Entropy of a five-state model with exclusions on the square lattice

Each site of the infinite square lattice is in one of the states a, b, c, d, e. Nearest neighbours must form one of the pairs aa, ab, ac, ad, bb, cd, ce, in either order. All allowed configurations have weight 1. Bound κ = lim Z^(1/N), where Z sums these weights on a rectangle of N sites with free boundaries. The entropy per site is ln κ.

Bounds are rounded outwards (lower ones down, upper ones up). Gaps and percentages come from the printed numbers.

Let λₙ and μₙ be the growth factors of Z per row on an open strip and on a cylinder, with rows of n sites. Building Z column by column instead uses a matrix S that is symmetric, because the weights are mirror symmetric. Rayleigh's principle for S, with half of a strip as trial vector, gives κ^(n−m) ≥ λₙ/λₘ for odd m < n, and tr Sⁿ gives κⁿ ≤ μₙ for even n (Calkin–Wilf).

Each growth factor is the top eigenvalue of a transfer matrix T. Rows equivalent under spatial symmetry form one class. Entry (i, j) sums the weights of all rows of class j that can follow one of class i. Rows that are forbidden, or that nothing can follow, are left out.

Strip of 1, on a, b, c, d, e: T = [1 1 1 1 0; 1 1 0 0 0; 1 0 0 1 1; 1 0 1 0 0; 0 0 1 0 0] maps (47, 26, 31, 28, 11) to (132, 73, 86, 78, 31), so 86/31 ≤ λ₁ ≤ 31/11. Numerically, λ₁ ≈ 2.7980.
Strip of 2, on aa, ab, ac, ad, bb, cd, ce: T = [1 2 2 2 1 2 0; 1 2 1 1 1 0 0; 1 1 1 2 0 1 1; 1 1 2 1 0 1 0; 1 2 0 0 1 0 0; 1 0 1 1 0 1 1; 0 0 1 0 0 1 1] maps (23, 15, 16, 15, 10, 11, 5) to (147, 94, 100, 96, 63, 70, 32), so 100/16 ≤ λ₂ ≤ 32/5. Numerically, λ₂ ≈ 6.3320. Closing it changes nothing, so μ₂ = λ₂.
Cylinder of 3, on aaa, aab, aac, aad, abb, acd, bbb: T = [1 3 3 3 3 6 1; 1 3 2 2 3 2 1; 1 2 2 3 1 4 0; 1 2 3 2 1 4 0; 1 3 1 1 3 0 1; 1 1 2 2 0 3 0; 1 3 0 0 3 0 1] maps (56, 41, 38, 38, 30, 27, 24) to (683, 499, 466, 466, 369, 330, 293), so 499/41 ≤ μ₃ ≤ 369/30. Numerically, μ₃ ≈ 12.231.

Each eigenvalue lies between a Rayleigh quotient and the largest ratio (Tv)ᵢ/vᵢ of a positive vector (Collatz–Wielandt), and what follows uses those enclosures unrounded, or the exact values. The table takes the best m, and gives the least gap so far in ln κ over the entropy, Δ ≈ 0.842 per site. The time at n = 5 includes finding μ₅.
n | m | κ ≥ | κ ≤ | gap/Δ | time
2 | 1 | 2.2630 | 2.5164 | 13% | <0.01 s
3 | 1 | 2.2901 | – | 11% | <0.01 s
4 | 3 | 2.3190 | 2.3336 | 0.75% | 0.01 s
5 | 3 | 2.3195 | – | 0.72% | 0.04 s
6 | 5 | 2.3201 | 2.3217 | 0.082% | 0.3 s
7 | 5 | 2.3202 | – | 0.077% | 0.4 s
8 | 7 | 2.32024 | 2.32045 | 0.011% | 19 s

Parity matters here: μ₃^(1/3) = 2.304 is below κ.

Altogether 0.841670 ≤ ln κ ≤ 0.841762. Averaging each interaction independently, like Pauling, gives κ ≈ 5 × (12/25)² = 1.1520, whose logarithm lies 83% of Δ below the lower bound.